Three charged spinless bosons on a sphere

Three charged spinless bosons move on a continuous sphere of radius R = 2 bohr. In units of R and ħ²/mR², and with angular momenta l, H = Σ½lᵢ² + ΣV over three pairs, with V = 2/r along the chord r. E is the lowest level of symmetry Sᵉ.

Bounds are rounded outwards (lower ones down, upper ones up); a tiny safety margin can shift even round values. Gaps come from the printed numbers.

Shells l = 0, 1, 2, 3, … have energies 0, 1, 3, 6, … This symmetry first occurs in the configuration s³, and has 1, 1, 1, 1, 1, 1, 1, … multiplets at kinetic energies 0, 2, 5, 6, 9, 10, 12, … So r ≤ 2 gives E ≥ 0 + 3 × 1 = 3.

In Legendre polynomials 1/r = ΣPₖ and r = 4/3 − (4/5)P₁ − (4/21)P₂ − … By exchange symmetry and angular momentum J, that state and the first of some other symmetries have these numbers of pairs.
pair | J | ⟨1/r⟩ = ⟨P₀⟩ + ⟨P₁⟩ + … | ⟨r⟩ | Sᵉ | P° | Dᵉ | F°
s², symmetric | 0 | 1 | 4/3 | 3 | 1 | 0 | 0
sp, symmetric | 1 | 1 + 1/3 = 4/3 | 16/15 | 0 | 2 | 2 | 0
p², symmetric | 2 | 1 + 0 + 1/25 = 26/25 | 232/175 | 0 | 0 | 1 | 3
For Sᵉ, first order is 0 + 2 × (3.0000), so E ≤ 6.001. Bazley's V ≥ Π(ΠV⁻¹Π)⁻¹Π, with Π projecting on this configuration, puts 1/⟨r⟩ for ⟨1/r⟩, giving 0 + 2 × (2.2500) ≈ 4.500, but the untouched levels start at 2, so only that much is proved.

Projecting V + c on all products under a kinetic cut leaves the others above cut − 3c. For example 1/(V + 13.3) ≈ 0.0661 − 0.00677P₁ − 0.00542P₂ − 0.00448P₃ − … Against Rayleigh–Ritz there, relative to the Coulomb shift 4.88:
cut | multiplets | c | lower | upper | gap | time
5 | 2 | 0 | 4.734 | 5.191 | 9.4% | 10 ms
12 | 6 | 2.3 | 4.828 | 4.907 | 1.6% | 30 ms
24 | 13 | 6.3 | 4.851 | 4.885 | 0.70% | 80 ms
45 | 27 | 13.3 | 4.860 | 4.880 | 0.41% | 0.59 s
At the last cut c = 0 would give 4.848. Altogether 4.860 ≤ E ≤ 4.880. In the trial state's main configurations, the projected (and trial) state has weight 0.819 (0.811) in s³, 0.152 (0.156) in sp², 0.019 (0.021) in p²d and 0.008 (0.009) in sd², and its pairs average P₁ ≈ −0.228 (−0.230), P₂ ≈ −0.036 (−0.038) and P₃ ≈ −0.0003 (−0.001).

The same method encloses those other symmetries' lowest levels.
symmetry | first in | first order | lowest level | against E
P° | s²p | 1 + 2 × (1.0000 + 2.6667) ≈ 8.333 | [6.693, 6.735] | 1.813 to 1.875 above
Dᵉ | sp² | 2 + 2 × (2.6667 + 1.0400) ≈ 9.413 | [7.315, 7.343] | 2.435 to 2.483 above
F° | p³ | 3 + 2 × (3.1200) ≈ 9.240 | [7.815, 7.835] | 2.935 to 2.975 above